Choosing operators to bound an ionization energy: one C–H σ bond and one lone pair of adenine with its C8–H15 bond stretched to 1.50 Å

Adenine (C₅H₅N₅, SMILES Nc1ncnc2[nH]cnc12, with its heavy atoms numbered from the left), with its C8–H15 bond stretched from 1.07 to 1.50 Å. We keep 4 electrons in 4 localized RHF/6-31G orbitals, and freeze the other 66. Filled in the mean field: 1 = σ(C8–H15), 2 = sp(N9). Empty: 3 = σ*(C8–H15), 4 = outer sp(N9). Outer orbitals lie beyond the valence shells.

Let a_p and b_p remove an up and a down electron from orbital p, and E_pq = a_p†a_q + b_p†b_q. Then H = Σ h_pq E_pq + ½ Σ (pq|rs) (E_pq E_rs − δ_qr E_ps) is defined by these rounded integrals, with h_pq = h_qp and (pq|rs) = (qp|rs) = (rs|pq). Any others are set to zero. That can drop small repulsion integrals, apart from their mean field, which we add to h. With that and the rounding, this H is only a model of the active space. Energies are in millihartree.
h11 = −1686, h22 = −1795, h33 = −1188, h44 = −544, h12 = −32, h13 = −114, h14 = 10, h23 = 17, h24 = 202, h34 = 5
(11|11) = 581, (11|22) = 250, (11|33) = 563, (11|44) = 235, (22|22) = 748, (22|33) = 253, (22|44) = 629, (33|33) = 590, (33|44) = 235, (44|44) = 578
(12|12) = 2, (13|13) = 164, (23|23) = 7, (24|24) = 138, (34|34) = 3
(11|12) = −5, (11|13) = 27, (11|14) = −10, (11|23) = 19, (11|24) = −16, (11|34) = −8, (22|12) = 6, (22|13) = 44, (22|23) = −45, (22|24) = −170, (22|34) = 18, (33|12) = −6, (33|13) = −5, (33|14) = −10, (33|23) = 22, (33|24) = −20, (33|34) = −8, (44|12) = 6, (44|13) = 36, (44|23) = −36, (44|24) = −114, (44|34) = 12
(12|13) = 11, (13|14) = −5, (13|23) = −6, (13|24) = −10, (13|34) = −6, (23|24) = 15, (23|34) = −2, (24|34) = −14

Let E₁ be the lowest energy of this finite-basis H for 4 electrons with total spin 0 (sector 1), and E₂ that for 3 electrons with total spin 1/2 (sector 2), in the same orbitals. To bound E₂ − E₁ we need both energies from both sides. ⟨H⟩ is linear in the moments γ_pq = ⟨E_pq⟩ and Γ(pq|rs) = ⟨E_pq E_rs⟩ − δ_qr γ_ps, the spin-free one- and two-electron reduced density matrices (RDMs). As H is real, we can take the state to be real, with γ_pq = γ_qp and Γ(pq|rs) = Γ(rs|pq) = Γ(qp|sr). Minimizing ⟨H⟩ over all values of the moments that meet a chosen set of necessary conditions is a semidefinite program, and gives a lower bound (the variational 2-RDM method, or bootstrap).

Our operators are the excitations E_pq, the triplet excitations M_pq = √6 b_p†a_q, the singlet pairs S_pq = b_q a_p + b_p a_q, the triplet pairs T_pq = √6 a_q a_p, the hole pairs S† and T†, and c_p = √2 a_p and c†. The square roots only clear fractions. Averaging a state over all directions of its spin leaves γ and Γ unchanged, so we always do so, for trial states too. Then γ and Γ determine the averages of our operators' products. Normal ordering gives
⟨E_pq†E_rs⟩ = δ_pr γ_qs + Γ(qp|rs)
⟨M_pq†M_rs⟩ = 3δ_pr γ_qs − Γ(qp|rs) − 2Γ(qs|rp)
⟨S_pq†S_rs⟩ = Γ(pr|qs) + Γ(ps|qr)
⟨T_pq†T_rs⟩ = Γ(pr|qs) − Γ(ps|qr)
For holes, add 2δ_pq w_rs + 2δ_rs w_pq − δ_ps w_rq − δ_rq w_ps to each Γ(pq|rs), where w = δ − γ.

The N-representability conditions that we impose are:
- Sum rules, two for the number of electrons and one for the total spin: in sector 1, Σ γ_pp = 4, Σ_r Γ(pq|rr) = 3γ_pq and Σ_r Γ(pr|rq) = 0, and in sector 2, Σ γ_pp = 3, Σ_r Γ(pq|rr) = 2γ_pq and Σ Γ(pq|qp) = 0.
- Box bounds: 0 ≤ γ_pp ≤ 2, 0 ≤ Γ(pp|qq) ≤ 4, and any other γ is within ±1 and Γ within ±2.
- ⟨A†A⟩ ≥ 0 for each single operator A above.
- The square O†O has ⟨O†O⟩ ≥ 0 for every real combination O of the operators in a chosen basis, so that their moment matrix ⟨A†B⟩ is positive semidefinite. It has a block for each type of operator, and the constant 1 counts as type E. Complete blocks give the P (S, T), Q (S†, T†) and G (E, M) conditions.

This H is small enough to diagonalize, so we do that first. To make a trial state for each sector, we take the main kets of its exact lowest state, and optimize and round their amplitudes. Each trial state, which we don't normalize, gives an upper bound. In its kets, pq creates the singlet pair a_p†b_q† + a_q†b_p†, pp creates a_p†b_p†, and a lone p creates a_p†.
ψ₁ = 200|11 22⟩ − 32|22 33⟩ − 12|11 44⟩ − 2|11 34⟩ − 2|12 33⟩ − 2|13 22⟩ + 2|33 44⟩ + |13 24⟩
Its energy is U₁ ≈ −4672.013, and its correlation energy, counted from its first ket, is 35. The orbitals hold 1.95, 1.99, 0.05 and 0.01 electrons.

ψ₂ = 200|11 2⟩ − 54|22 1⟩ − 30|33 2⟩ − 27|11 4⟩ − 8|11 3⟩ + 8|13 2⟩ + 4|33 4⟩ + 3|44 1⟩ − 2|23 1⟩ − |24 3⟩
Its energy is U₂ ≈ −4149.460, and its correlation energy, counted from the determinant of its most occupied natural orbitals, is 25. The orbitals hold 1.89, 1.05, 0.05 and 0.02 electrons, each rounded separately. We also solve each sector with complete blocks beforehand, and use those bounds and the exact energies to decide when to stop.

Each sector's gap is its U minus its lower bound, a gain is a rise of that bound, and the window on E₂ − E₁ is the sum of the two gaps. We use one basis for both sectors. We start with an empty basis. The bounds are then −7909 and −7460.

At each step we look for single operators or groups of up to three that would rule out either sector's minimizer, and shortlist them by cheap estimates that use the trial states. We try each candidate by solving both sectors again, and keep the one that narrows the window most per operator. Those that we show or work through are picked afterwards: the winner, the best for each sector alone, and a sample that favours the better ones. We give each with the lowest eigenvalue that its block would have at each sector's minimizer. It can gain only where that is negative. Choices are made before rounding, and ties or very near ties are broken arbitrarily. Gains, losses and computed bounds follow from the rounded gaps, so a very small gain or loss shows as zero. Moments, matrix entries, weights and other diagnostics are each rounded from unrounded values, so they can disagree in the last digits, or show as zero when small. Numbers are computed in floating point unless they are called proved. Proved bounds are rounded outwards, and their differences come from the printed numbers. By the minimizer we mean the optimal moments, taken near their analytic centre if they aren't unique.

The dual solution is a certificate: it writes ⟨H⟩ as the bound plus nonnegative terms, such as weighted squares. A term's slack is its value in ψ, so the slacks add up to the gap and show where the bound, or ψ, falls short. In a tight certificate, an operator's square can therefore have a large weight only if the operator nearly annihilates ψ. A certificate's split into squares isn't unique, so squares that we quote in different places can come from different splits.

Step 1. The gaps are 3237 and 3311. We try 18 candidates, and show 8.
Sector 2. Terms with most slack, taking at most one from each block: 162(2 + Γ(24|33)) has 323; 170(2 + Γ(11|24)) has 299.
The minimizer in sector 1 has Γ(22|23) = 2 (0.00 in ψ₁; coefficient −90 in ⟨H⟩, counting every term with this moment) and Γ(22|24) = 2 (0.00 in ψ₁; coefficient −340 in ⟨H⟩). For A = S22†, B = S23† and C = S24†,
⟨A†A⟩ = 4 − 4γ22 + 2Γ(22|22) = 0
⟨A†B⟩ = −2γ23 + 2Γ(22|23) = 4, ⟨B†B⟩ = 2 − γ22 − γ33 + Γ(22|33) + Γ(23|32) = 0
⟨A†C⟩ = −2γ24 + 2Γ(22|24) = 4, ⟨B†C⟩ = −γ34 + Γ(22|34) + Γ(23|42) = −4, ⟨C†C⟩ = 2 − γ22 − γ44 + Γ(22|44) + Γ(24|42) = 0
So O = A − B − C has ⟨O†O⟩ = −24, against less than 0.1 in ψ₁.
add | eigenvalue in sector 1 | in sector 2 | gain in sector 1 | in sector 2
E24, E33 | −2.0 | −2.0 | 189 | 324
M11, M24 | −6.0 | −2.0 | 280 | 0
M12, M14 | −6.0 | −4.0 | 280 | 35
M13, M21, M23 | −14 | −12 | 194 | 163
M13, M23, M34 | −12 | −12 | 104 | 104
S22, S24 | −2.5 | −4.0 | 387 | 276
S12†, S14† | −4.0 | −2.0 | 280 | 0
S22†, S23†, S24† | −8.0 | −7.4 | 976 | 889
We keep S22†, S23† and S24†. Since S22† puts an electron into the nearly full sp(N9), it nearly annihilates ψ₁, and its square averages to only 0.015 there. The new certificate in sector 1 has S22† in the square of S22† − 0.55 S24† − 0.25 S23†, with weight 135, and its cross terms with S22† supply −298 of the coefficient −340 of Γ(22|24) in ⟨H⟩.

Step 2. The gaps are 2261 and 2422. We try 13 candidates, and show 6.
Sector 1. Terms with most slack: 186(2 − Γ(24|44)) has 373; 164(2 + Γ(13|13)) has 277.
The minimizer in sector 2 has Γ(24|44) = 2 (0.00 in ψ₂; coefficient −228 in ⟨H⟩), γ24 = −1 (−0.12 in ψ₂; coefficient 404 in ⟨H⟩), γ22 = 0.99, γ44 = 0, Γ(22|44) = 0, Γ(24|42) = 0 and Γ(44|44) = 0. For O = S24† − 0.8 S44†,
⟨O†O⟩ = [2 − γ22 − γ44 + Γ(22|44) + Γ(24|42)] + 0.64[4 − 4γ44 + 2Γ(44|44)] − 1.6[2Γ(24|44) − 2γ24] = 1.01 + 2.56 − 9.60 = −6.03, against 3.1 in ψ₂.
add | eigenvalue 1 | eigenvalue 2 | gain 1 | gain 2
M24, M44 | −6.0 | −6.0 | 380 | 376
S24, S44 | −4.0 | −4.0 | 380 | 376
S11†, S33† | −8.2 | −10 | 372 | 369
S33† | −4.0 | −5.8 | 22 | 32
S34† | −4.7 | −4.4 | 175 | 121
S44† | −4.3 | −6.5 | 493 | 413
We keep S44†, which puts a singlet pair into outer sp(N9).

Step 3. The gaps are 1768 and 2009. We try 11 candidates, and show 9.
Sector 2. Terms with most slack: 164(2 + Γ(13|13)) has 283; 110(2 − Γ(23|44)) has 220; 164(1 − γ24) has 184.
The minimizer in sector 2 has Γ(23|33) = −2 (0.00 in ψ₂; coefficient 44 in ⟨H⟩), γ23 = 1 (−0.02 in ψ₂; coefficient 34 in ⟨H⟩), γ22 = 1.00, γ33 = 0.00, Γ(22|33) = 0, Γ(23|32) = 0 and Γ(33|33) = 0. For O = S23† + 0.8 S33†,
⟨O†O⟩ = [2 − γ22 − γ33 + Γ(22|33) + Γ(23|32)] + 0.64[4 − 4γ33 + 2Γ(33|33)] + 1.6[2Γ(23|33) − 2γ23] = 1.00 + 2.56 − 9.60 = −6.04, against 3.5 in ψ₂.
add | eigenvalue 1 | eigenvalue 2 | gain 1 | gain 2
E13, E31, E33 | −4.1 | −4.1 | 459 | 489
M13, M14, M33 | −14 | −13 | 234 | 251
M24, M34 | −6.0 | −6.0 | 276 | 222
S24, S34 | −4.0 | −4.0 | 166 | 112
S12† | −8.8 | −5.3 | 154 | 37
S13† | −3.0 | −2.6 | 36 | 35
S14† | −4.0 | −2.9 | 61 | 39
S33† | −4.9 | −7.2 | 24 | 38
S34† | −5.1 | −4.8 | 188 | 175
We keep S34†, which puts a singlet pair into σ*(C8–H15) and outer sp(N9).

Step 4. The gaps are 1580 and 1834. We try 11 candidates, and show 7.
Sector 1. Terms with most slack: 164(2 + Γ(13|13)) has 277; 200(1 − γ24) has 200; 70(2 − Γ(13|33)) has 140.
Sector 2. The off-diagonal moments that lower the minimizer's energy most, relative to ψ₂, are Γ(24|44) = 1.99 (0.00 in ψ₂; coefficient −228 in ⟨H⟩), Γ(22|24) = 0.97 (0.00 in ψ₂; coefficient −340 in ⟨H⟩), Γ(13|13) = −2 (−0.27 in ψ₂; coefficient 164 in ⟨H⟩) and γ13 = 1 (0.07 in ψ₂; coefficient −228 in ⟨H⟩).
The minimizer in sector 2 has Γ(13|13) = −2 (−0.27 in ψ₂; coefficient 164 in ⟨H⟩), Γ(11|11) = 2 and Γ(33|33) = 0. For O = S33 + 0.6 S11,
⟨O†O⟩ = 2Γ(33|33) + 0.72Γ(11|11) + 2.4Γ(13|13) = 0.00 + 1.44 − 4.80 = −3.36, against 0.74 in ψ₂.
add | eigenvalue 1 | eigenvalue 2 | gain 1 | gain 2
M13, M14, M33 | −14 | −13 | 234 | 235
S11, S33 | −2.4 | −2.5 | 285 | 296
S11† | −6.7 | −6.8 | 68 | 68
S11†, S33† | −8.6 | −12 | 411 | 403
S12† | −9.0 | −5.7 | 154 | 38
S13† | −4.6 | −4.2 | 84 | 83
S14† | −4.8 | −3.6 | 80 | 39
We keep S11† and S33†. To see why S11† and S33† go together, note that S11†|22 33⟩ = S33†|11 22⟩. These kets have amplitudes −32 and 200 in ψ₁, so they cancel in S11† + 0.16 S33†. Its square averages to less than 0.0001 in ψ₁, against 0.10 for S11† alone. The new certificate in sector 1 has S33† in the square of S11† + 0.17 S33† − 0.1 S23† + 0.04 S22† + …, with weight 239, and its cross terms with S33† supply all of the coefficient 164 of Γ(13|13) in ⟨H⟩.

Step 5. The gaps are 1169 and 1431. We try 9 candidates, and show 5.
The minimizer in sector 2 has Γ(14|33) = 2 (0.00 in ψ₂; coefficient −20 in ⟨H⟩) and Γ(13|34) = 2 (0.00 in ψ₂; coefficient −12 in ⟨H⟩). For A = S13† and B = S34†,
⟨A†A⟩ = 2 − γ11 − γ33 + Γ(11|33) + Γ(13|31) = 0.04
⟨A†B⟩ = −γ14 + Γ(13|34) + Γ(14|33) = 4, ⟨B†B⟩ = 2 − γ33 − γ44 + Γ(33|44) + Γ(34|43) = 1.95
So O = A − 0.8B has ⟨O†O⟩ = −5.1, against 1.3 in ψ₂.
add | eigenvalue 1 | eigenvalue 2 | gain 1 | gain 2
M12, M13, M14 | −14 | −16 | 353 | 187
S13, S33 | −3.9 | −4.0 | 166 | 164
S13† | −5.4 | −5.2 | 194 | 162
S14† | −6.9 | −6.7 | 101 | 62
c2, c3, c4 | −1.5 | −1.7 | 262 | 238
We keep S13†, which puts a singlet pair into σ(C8–H15) and σ*(C8–H15). Since S13† puts an electron into the nearly full σ(C8–H15), it nearly annihilates ψ₁, and its square averages to only 0.0006 there. The new certificate in sector 1 has S13† in the square of S13† − 0.07 S33† − 0.018 S34† + …, with weight 341, and its cross terms with S13† supply all of the coefficient −12 of Γ(13|34) in ⟨H⟩.

Step 6. The gaps are 975 and 1269. We try 8 candidates.
Sector 2. Off the diagonal, the energy is lowered most by Γ(24|44) = 1.94 (0.00 in ψ₂; coefficient −228 in ⟨H⟩), Γ(22|24) = 1.01 (0.00 in ψ₂; coefficient −340 in ⟨H⟩), γ13 = 1 (0.07 in ψ₂; coefficient −228 in ⟨H⟩) and Γ(13|22) = −2 (0.07 in ψ₂; coefficient 88 in ⟨H⟩).
The minimizer in sector 2 has Γ(13|41) = 2 (0.00 in ψ₂; coefficient −10 in ⟨H⟩) and Γ(11|34) = 2 (0.01 in ψ₂; coefficient −16 in ⟨H⟩). For A = S13† and B = S14†,
⟨A†A⟩ = 2 − γ11 − γ33 + Γ(11|33) + Γ(13|31) = 0.08
⟨A†B⟩ = −γ34 + Γ(11|34) + Γ(13|41) = 5, ⟨B†B⟩ = 2 − γ11 − γ44 + Γ(11|44) + Γ(14|41) = 0.15
So O = A − B has ⟨O†O⟩ = −10, against 0.2 in ψ₂.
add | eigenvalue 1 | eigenvalue 2 | gain 1 | gain 2
E23, E44 | −2.0 | −2.0 | 140 | 161
E42, E44 | −1.4 | −2.5 | 180 | 235
M12, M13 | −6.0 | −8.7 | 122 | 126
M12, M13, M14 | −14 | −16 | 349 | 191
M12, M14 | −6.2 | −6.8 | 150 | 11
S12† | −7.2 | −8.5 | 144 | 159
S14† | −8.1 | −7.9 | 108 | 97
c2, c3, c4 | −1.5 | −1.7 | 256 | 235
We keep S12†, which puts a singlet pair into σ(C8–H15) and sp(N9).

Step 7. The gaps are 831 and 1110. We try 7 candidates, and show 5.
The minimizer in sector 1 has Γ(11|34) = 2 (0.00 in ψ₁; coefficient −16 in ⟨H⟩) and Γ(13|41) = 1.97 (0.00 in ψ₁; coefficient −10 in ⟨H⟩). For A = S13† and B = S14†,
⟨A†A⟩ = 2 − γ11 − γ33 + Γ(11|33) + Γ(13|31) = 0.01
⟨A†B⟩ = −γ34 + Γ(11|34) + Γ(13|41) = 4.97, ⟨B†B⟩ = 2 − γ11 − γ44 + Γ(11|44) + Γ(14|41) = 0.05
So O = A − B has ⟨O†O⟩ = −10, against 0.1 in ψ₁.
add | eigenvalue 1 | eigenvalue 2 | gain 1 | gain 2
E22, E24 | −0.83 | −1.5 | 155 | 162
E23, E44 | −2.0 | −2.0 | 119 | 118
E42, E44 | −1.4 | −2.4 | 184 | 234
M12, M14 | −6.3 | −6.8 | 156 | 10
S14† | −10 | −9.1 | 447 | 116
We keep S14†, which puts a singlet pair into σ(C8–H15) and outer sp(N9).

Step 8. The gaps are 384 and 994. We try 18 candidates, and show 6.
Sector 2. Terms with most slack: 164(1 − γ24) has 184; 168(1 − γ13) has 157.
The minimizer in sector 1 has Γ(23|44) = 2 (0.00 in ψ₁; coefficient −72 in ⟨H⟩) and Γ(12|44) = −1.98 (0.00 in ψ₁; coefficient 12 in ⟨H⟩). For A = E21, B = E23 and C = E44,
⟨A†A⟩ = γ11 + Γ(12|21) = 0.02
⟨A†B⟩ = γ13 + Γ(12|23) = 1.94, ⟨B†B⟩ = γ33 + Γ(23|32) = 0.05
⟨A†C⟩ = Γ(12|44) = −1.98, ⟨B†C⟩ = Γ(23|44) = 2, ⟨C†C⟩ = γ44 + Γ(44|44) = 0.03
So O = A − B + C has ⟨O†O⟩ = −12, against less than 0.1 in ψ₁.
add | eigenvalue 1 | eigenvalue 2 | gain 1 | gain 2
1, E13 | 0.047 | −0.57 | 0 | 117
1, E24 | 0.013 | −0.62 | 0 | 150
E21, E23, E44 | −3.9 | −4.0 | 171 | 201
E42, E44 | 0.0072 | −2.4 | 0 | 232
M24, M34 | −2.2 | −3.0 | 125 | 86
T12†, T13† | −3.8 | −5.7 | 111 | 29
We keep E21, E23 and E44.

Step 9. The gaps are 212.9 and 793. We try 22 candidates, and show 8.
The minimizer in sector 1 has Γ(13|42) = 2 (0.00 in ψ₁; coefficient −20 in ⟨H⟩) and Γ(12|43) = −1.97 (0.00 in ψ₁; coefficient 0 in ⟨H⟩). For A = T14† and B = T23†,
⟨A†A⟩ = 6 − 3γ11 − 3γ44 + Γ(11|44) − Γ(14|41) = 0.05
⟨A†B⟩ = Γ(12|43) − Γ(13|42) = −3.97, ⟨B†B⟩ = 6 − 3γ22 − 3γ33 + Γ(22|33) − Γ(23|32) = 0.01
So O = A + B has ⟨O†O⟩ = −7.9, against 0.19 in ψ₁.
add | eigenvalue 1 | eigenvalue 2 | gain 1 | gain 2
E12 | −0.021 | −0.0017 | 0.4 | 0
E24 | −2.5 | −3.3 | 36.8 | 258
E34 | −1.2 | −1.1 | 33.3 | 8
E43 | −3.1 | −2.5 | 87.2 | 54
M34, M43 | −4.9 | −2.5 | 4.9 | 2
S24, S44 | −0.28 | −3.9 | 15.4 | 231
T14, T23 | −3.9 | −3.6 | 39.4 | 37
T14†, T23† | −3.9 | −2.3 | 39.4 | 25
We keep E24, which moves an electron from outer sp(N9) to sp(N9).

Step 10. The gaps are 176.1 and 535. We try 21 candidates, and show 9.
Sector 1. Slack in each block or other part of the certificate, leaving out any that rounds to zero: box bounds 96, single operators 2, E 3, S† 75.
Sector 1. Terms with most slack: the square of S34† − 0.73 S33† + 0.61 S14† − 0.4 S23† + … with weight 15 has 60; 20(2 − Γ(13|42)) has 40.
Sector 1. Off the diagonal, the energy is lowered most by Γ(24|33) = 1.90 (0.00 in ψ₁; coefficient −40 in ⟨H⟩), Γ(22|34) = −2 (0.00 in ψ₁; coefficient 36 in ⟨H⟩), Γ(22|24) = 0.12 (0.00 in ψ₁; coefficient −340 in ⟨H⟩) and Γ(13|42) = 2 (0.00 in ψ₁; coefficient −20 in ⟨H⟩).
The minimizer in sector 1 has Γ(23|34) = −2 (0.00 in ψ₁; coefficient −4 in ⟨H⟩), γ33 = 0.05, Γ(23|32) = −0.03 and Γ(34|43) = 0.03. For O = E23 + E43,
⟨O†O⟩ = [γ33 + Γ(23|32)] + [γ33 + Γ(34|43)] + 2Γ(23|34) = 0.02 + 0.08 − 4.00 = −3.90, against 0.05 in ψ₁.
add | eigenvalue 1 | eigenvalue 2 | gain 1 | gain 2
E13 | −2.0 | −2.7 | 42.9 | 168
E14 | −0.069 | −0.79 | 1.7 | 39
E22 | −0.013 | −2.4 | 1.3 | 79
E31 | −1.2 | −1.8 | 40.3 | 133
E41 | −1.9 | −2.1 | 41.6 | 40
E43 | −3.3 | −3.1 | 107.1 | 108
M33, M34 | −4.0 | −3.6 | 46.9 | 34
T14, T23 | −3.9 | −3.5 | 38.5 | 36
T12†, T14† | −3.8 | −5.5 | 7.6 | 11
We keep E43, which moves an electron from σ*(C8–H15) to outer sp(N9).

Step 11. The gaps are 69.0 and 427. We try 20 candidates, and show 11.
Sector 1. Terms with most slack: 20(2 − Γ(13|24)) has 40; the square of S14† + 0.83 S22† − 0.22 S13† − 0.21 S24† + … with weight 71 has 10.
Sector 1. Off the diagonal, the energy is lowered most by Γ(13|24) = 2 (0.02 in ψ₁; coefficient −20 in ⟨H⟩), Γ(22|34) = −1.04 (0.00 in ψ₁; coefficient 36 in ⟨H⟩), Γ(22|24) = 0.07 (0.00 in ψ₁; coefficient −340 in ⟨H⟩) and γ13 = 0.09 (−0.02 in ψ₁; coefficient −228 in ⟨H⟩).
Sector 2. Terms with most slack: 36(2 − Γ(14|43)) has 71; the square of S13† − 0.98 S11† − 0.78 S23† − 0.72 S33† + … with weight 21 has 65; 74(1 − γ12) has 56.
Sector 2. Off the diagonal, the energy is lowered most by Γ(22|24) = 0.84 (0.00 in ψ₂; coefficient −340 in ⟨H⟩), γ13 = 1 (0.07 in ψ₂; coefficient −228 in ⟨H⟩) and Γ(13|44) = −1.61 (0.00 in ψ₂; coefficient 72 in ⟨H⟩).
The minimizer in sector 2 has Γ(23|43) = 0.77 (0.00 in ψ₂; coefficient −4 in ⟨H⟩), γ22 = 1.06, γ33 = 0.15, Γ(23|32) = −0.02 and Γ(34|43) = −0.01. For O = E43 − 0.6 E32,
⟨O†O⟩ = [γ33 + Γ(34|43)] + 0.36[γ22 + Γ(23|32)] − 1.2Γ(23|43) = 0.14 + 0.37 − 0.92 = −0.41, against 0.42 in ψ₂.
add | eigenvalue 1 | eigenvalue 2 | gain 1 | gain 2
E13 | −0.11 | −2.8 | 4.9 | 144
E13, E42 | −1.3 | −4.8 | 46.1 | 228
E14 | −0.066 | −1.1 | 1.2 | 39
E22 | −0.19 | −2.2 | 1.2 | 61
E31 | −1.2 | −1.9 | 39.9 | 137
E32 | −0.017 | −0.42 | 0.8 | 10
E33 | −0.60 | −1.2 | 3.3 | 17
E34 | −0.88 | −2.1 | 2.6 | 45
E42 | −0.056 | −2.6 | 5.0 | 47
M23, M41 | −0.65 | −0.65 | 29.4 | 21
T14, T34 | −0.016 | −3.6 | 0.1 | 102
We keep E31, which moves an electron from σ(C8–H15) to σ*(C8–H15).

Step 12. The gaps are 29.12 and 290.2. We try 19 candidates, and show 9.
Sector 1. Slack by part: single operators 1.5, E 5.3, S† 22.3.
Sector 1. Terms with most slack: the square of S22† + 0.25 S23† + 0.2 S24† + 0.19 S44† + … with weight 121 has 10; the square of E44 − 0.84 E24 − 0.22 E23 + 0.17 E43 + … with weight 116 has 5.
Sector 1. Off the diagonal, the energy is lowered most by Γ(22|24) = 0.08 (0.00 in ψ₁; coefficient −340 in ⟨H⟩), Γ(24|24) = −0.27 (−0.12 in ψ₁; coefficient 138 in ⟨H⟩), γ13 = 0.07 (−0.02 in ψ₁; coefficient −228 in ⟨H⟩) and Γ(22|34) = −0.49 (0.00 in ψ₁; coefficient 36 in ⟨H⟩).
The minimizer in sector 1 has Γ(13|42) = 0.087 (0.00 in ψ₁; coefficient −20 in ⟨H⟩), γ11 = 1.93, γ33 = 0.07, γ44 = 0.04, Γ(13|13) = −0.35, Γ(13|24) = 0.14, Γ(13|31) = 0.00 and Γ(24|42) = 0. For O = E13 − 0.9 E24 + 0.2 E31,
⟨O†O⟩ = [γ33 + Γ(13|31)] + 0.81[γ44 + Γ(24|42)] + 0.04[γ11 + Γ(13|31)] − 1.8Γ(13|42) + 0.4Γ(13|13) − 0.36Γ(13|24) = 0.070 + 0.032 + 0.077 − 0.157 − 0.140 − 0.050 = −0.168, against 0.011 in ψ₁.
add | eigenvalue 1 | eigenvalue 2 | gain 1 | gain 2
E12 | −0.033 | −0.17 | 0.43 | 5.0
E13 | −0.16 | −2.3 | 7.18 | 79.6
E34 | −1.1 | −3.2 | 3.23 | 42.7
E42 | −0.050 | −2.8 | 5.06 | 61.3
M12, M22 | 0.026 | −1.7 | 0.00 | 46.9
M14, M34 | −0.30 | −0.36 | 4.06 | 1.2
M34, M43 | −3.5 | −3.0 | 1.46 | 3.2
S13, S33 | −0.23 | −1.5 | 4.66 | 46.5
T12†, T13†, T14† | −0.67 | −6.1 | 1.27 | 19.9
We keep E13, which moves an electron from σ*(C8–H15) to σ(C8–H15). Note that E13|33 2⟩ = E31|11 2⟩. These kets have amplitudes −30 and 200 in ψ₂, so they cancel in E13 + 0.15 E31. Its square averages to 0.0089 in ψ₂, against 0.048 for E13 alone. The new certificate in sector 2 has E13 in the square of E13 − 0.31 E23 + 0.3 E31 + 0.14 E44 + …, with weight 120, and its cross terms with E13 supply 72 of the coefficient 164 of Γ(13|13) in ⟨H⟩.

Step 13. The gaps are 21.94 and 210.6. We try 18 candidates, and show 5.
The minimizer in sector 2 has Γ(33|34) = 1.23 (0.00 in ψ₂; coefficient −16 in ⟨H⟩), γ33 = 0.14, Γ(33|33) = 0 and Γ(34|43) = −0.13. For O = E43 − 0.9 E33,
⟨O†O⟩ = [γ33 + Γ(34|43)] + 0.81[γ33 + Γ(33|33)] − 1.8Γ(33|34) = 0.01 + 0.11 − 2.21 = −2.09, against 0.12 in ψ₂.
add | eigenvalue 1 | eigenvalue 2 | gain 1 | gain 2
E14 | −0.28 | −1.8 | 0.55 | 31.2
E33 | −0.35 | −1.7 | 6.72 | 76.6
E42 | −0.073 | −2.8 | 7.15 | 77.3
S24, S34 | −0.17 | −1.8 | 3.47 | 41.2
T24, T34 | −0.12 | −2.0 | 1.61 | 49.4
We keep E42, which moves an electron from sp(N9) to outer sp(N9).

Step 14. The gaps are 14.79 and 133.3. We try 17 candidates, and show 7.
The minimizer in sector 2 has Γ(13|33) = 0.51 (−0.01 in ψ₂; coefficient −10 in ⟨H⟩), γ33 = 0.12, Γ(11|33) = 0, Γ(13|31) = 0 and Γ(33|33) = 0. For O = M13 + M33,
⟨O†O⟩ = [3γ33 − 2Γ(11|33) − Γ(13|31)] + [3γ33 − 3Γ(33|33)] − 6Γ(13|33) = 0.36 + 0.36 − 3.06 = −2.34, against 0.21 in ψ₂.
add | eigenvalue 1 | eigenvalue 2 | gain 1 | gain 2
E12 | −0.028 | −0.67 | 0.80 | 9.4
E33 | −0.39 | −1.2 | 3.72 | 52.6
E34 | −1.2 | −0.92 | 5.98 | 7.9
M13, M33 | −0.014 | −1.2 | 0.02 | 31.5
M23, M44 | −0.22 | −0.69 | 2.15 | 2.6
S13, S23, S33 | −0.13 | −1.5 | 2.08 | 48.0
S13, S33 | −0.062 | −1.0 | 1.23 | 41.5
We keep E33, which counts the electrons in σ*(C8–H15).

Step 15. The gaps are 11.07 and 80.7. We try 16 candidates, and show 7.
The minimizer in sector 2 has Γ(13|41) = −1.06 (0.00 in ψ₂; coefficient −10 in ⟨H⟩), γ34 = −0.50 (0.00 in ψ₂; coefficient 10 in ⟨H⟩), γ33 = 0.09, γ44 = 0.03, Γ(13|31) = 0.03 and Γ(14|41) = −0.03. For O = E13 + E14,
⟨O†O⟩ = [γ33 + Γ(13|31)] + [γ44 + Γ(14|41)] + 2[γ34 + Γ(13|41)] = 0.12 + 0.00 − 3.12 = −3.00, against 0.05 in ψ₂.
add | eigenvalue 1 | eigenvalue 2 | gain 1 | gain 2
1 | −0.0024 | −0.24 | 0.24 | 6.6
E14 | −0.026 | −1.6 | 0.11 | 29.2
E32 | −0.014 | −0.023 | 1.44 | 0.9
E34 | −1.9 | −1.0 | 4.75 | 10.1
M34, M43 | −5.6 | −1.8 | 4.04 | 1.3
S23, S24 | −0.0020 | −1.4 | 0.00 | 19.3
S33, S44 | −3.8 | −1.3 | 4.02 | 1.5
We keep E14, which moves an electron from outer sp(N9) to σ(C8–H15).

With 20 operators added, the gaps are 10.96 and 51.5. We stop here to keep the program small. Complete blocks would leave 0.195 and 0.977. This is what each of the earlier choices is now worth:
operators | loss in sector 1 if removed | in sector 2
S22†, S23†, S24† | 133.9 | 858
S44† | 13.66 | 23.3
S34† | 4.58 | 18.6
S11†, S33† | 52.4 | 100.9
S13† | 5.87 | 77.0
S12† | 45.9 | 56.2
S14† | 3.05 | 41.7
E21, E23, E44 | 145.6 | 597
E24 | 14.14 | 88.8
E43 | 46.5 | 94.2
E31 | 7.34 | 34.7
E13 | 7.81 | 95.0
E42 | 3.86 | 64.3
E33 | 3.19 | 63.7

The sum-of-squares certificate for the conditions that we chose, rounded to rational numbers and verified in exact arithmetic, proves E₁ ≥ −4682.98. These are some of its main squares:
weight | operator | slack
268 | S22† − 0.26 S24† + 0.09 S44† − 0.07 S23† + … | 1.0
230 | E24 − 0.3 E44 + 0.09 E42 − 0.08 E21 + … | 0.9
195 | E13 + 0.17 E31 − 0.09 E43 − 0.08 E33 + … | 0.4
145 | S11† + 0.17 S33† − 0.04 S14† + 0.03 S13† + … | 0.1
Note that S22†|11 44⟩ = S44†|11 22⟩. These kets have amplitudes −12 and 200 in ψ₁, so they cancel in S22† + 0.06 S44†. Its square averages to 0.00078 in ψ₁, against 0.015 for S22† alone.

The sum-of-squares certificate for the conditions that we chose, rounded to rational numbers and verified in exact arithmetic, proves E₂ ≥ −4201.0. These are some of its main squares:
weight | operator | slack
220 | S22† − 0.35 S24† − 0.13 S23† + 0.1 S44† + … | 7
179 | E13 + 0.28 E31 − 0.23 E33 − 0.12 E23 + … | 9
68 | S13† + 0.21 S23† − 0.2 S14† + 0.13 S33† + … | 4
63 | S11† + 0.26 S33† − 0.06 S14† − 0.05 S34† + … | 4
Note that S22†|11 4⟩ = −2 S24†|11 2⟩. These kets have amplitudes −27 and 200 in ψ₂, so they cancel in S22† − 0.27 S24†. Its square averages to 0.0082 in ψ₂, against 0.073 for S22† alone.

With the trial states, we have proved −4683.0 ≤ E₁ ≤ −4672.0 and −4201.0 ≤ E₂ ≤ −4149.4, and so 471.0 ≤ E₂ − E₁ ≤ 533.6. In particular, sector 1 is the lower. This holds for this rounded H, and is not a bound for the real molecule. Our earlier diagonalization gave E₂ − E₁ ≈ 522.5.